Two bosons and an impurity in a one-dimensional trap

Two identical bosons A of mass 4 and an atom B of mass 3 move on a continuous line, each in a harmonic trap with ħ = ω = 1. Pairs repel by gδ(x − x′), with g(AA) = 2 and g(AB) = 3. E is the lowest level of even parity of the internal motion, without the centre of mass's ½.

Bounds are rounded outwards (lower ones down, upper ones up). Gaps come from the printed numbers.

In mass-scaled coordinates this is a plane oscillator, where a pair of reduced mass μ makes a δ line of strength γ = g√μ: 2√2 = 2.8284 for AA and 3√(12/7) = 3.9279 for AB. Each ordering fills a wedge of angle φ, with cos²φ = 2 × (12/7)/4² = 3/14 (62.425°) for AAB and cos²φ = (12/7) × (12/7)/3² = 16/49 (55.150°) for ABA. Free levels are 1, 3, 3, 5, 5, 5, 7, 7, …, and hard cores on all three pairs give 1 + 180°/62.425° in AAB, so 1 ≤ E ≤ 3.884.

In the free state with (0, 0) quanta along and across AA, √π V = 2.8284 + 2 × 3.9279 ≈ 10.684, so first order estimates 1 + 10.684/√π = 7.028, beyond even the hard-core value.

Weinstein weakens each line by letting it act on only n Hermite modes. With G their free resolvent, each negative eigenvalue of 1/γ + G(ε) is a level lifted above ε. Take ε = 2.35 and the mode exp(−x²/2), which leaves 1.85 for the motion across. On one line G = Γ(−0.675)/2Γ(−0.175) = 0.3135. Between lines √π G = Σⱼ C(2j, j) 4⁻ʲ cos²ʲφ/(2j + 1 − ε):
AA and AB: −1/1.35 + (3/28)/0.65 + (27/1568)/2.65 + 0.00307/4.65 + 0.000577/6.65 + …, so the whole series gives G = −0.3208
AB and the other AB: −1/1.35 + (8/49)/0.65 + (96/2401)/2.65 + 0.0109/4.65 + 0.00311/6.65 + …, so G = −0.2660.
On AA and the normalized sum of the AB modes (whose coupling to AA gains √2), 1/γ + G = [[0.3536 + 0.3135, −0.4537], [−0.4537, 0.2546 + 0.3135 − 0.2660]], with eigenvalues −0.0044 and 0.974. Of one free level under 2.35, none can stay, so E ≥ 2.35. At 2.4, [[0.721, −0.422], [−0.422, 0.383]] lifts zero of one, too few.

Rayleigh–Ritz with polynomials in each wedge's polar coordinates gives upper bounds. Gaps are relative to the shift from 1, about 2.07.
n | trial functions | lower | upper | gap | time
1 | 6 | 2.35 | 3.34 | 48% | 70 ms
2 | 15 | 3.023 | 3.073 | 2.4% | 80 ms
4 | 45 | 3.0640 | 3.0695 | 0.27% | 90 ms
8 | 91 | 3.0682 | 3.0695 | 0.063% | 0.13 s
16 | 191 | 3.06911 | 3.06942 | 0.015% | 0.24 s
32 | 305 | 3.069327 | 3.069420 | 0.0045% | 0.56 s
So 3.069327 ≤ E ≤ 3.069420. Eight modes give 2.228 without AA (whose trial ⟨V⟩ is 0.311) and 1.674 without AB (whose trial ⟨V⟩ is 0.342).

The same methods enclose the other low levels of this symmetry.
level | free | bounds (lower at n = 8) | all cores hard
second | 3 | [3.890877, 3.890895] | 1 + 180°/55.150° ≈ 4.264 in ABA
third | 3 | [4.9310, 4.9355] | 3 + 180°/62.425° ≈ 5.883 in AAB
fourth | 5 | [5.796822, 5.796874] | 3 + 180°/55.150° ≈ 6.264 in ABA
fifth | 5 | [5.963781, 5.963788] | 1 + 360°/62.425° ≈ 6.767 in AAB
sixth | 5 | [6.818, 6.829] | 5 + 180°/62.425° ≈ 7.883 in AAB

Scaling all couplings:
g(AA), g(AB) | lower at n = 16 | upper
0.2, 0.3 | 1.512369 | 1.512421
1, 1.5 | 2.56134 | 2.56178
4, 6 | 3.44152 | 3.44165
20, 30 | 3.7948960 | 3.7949033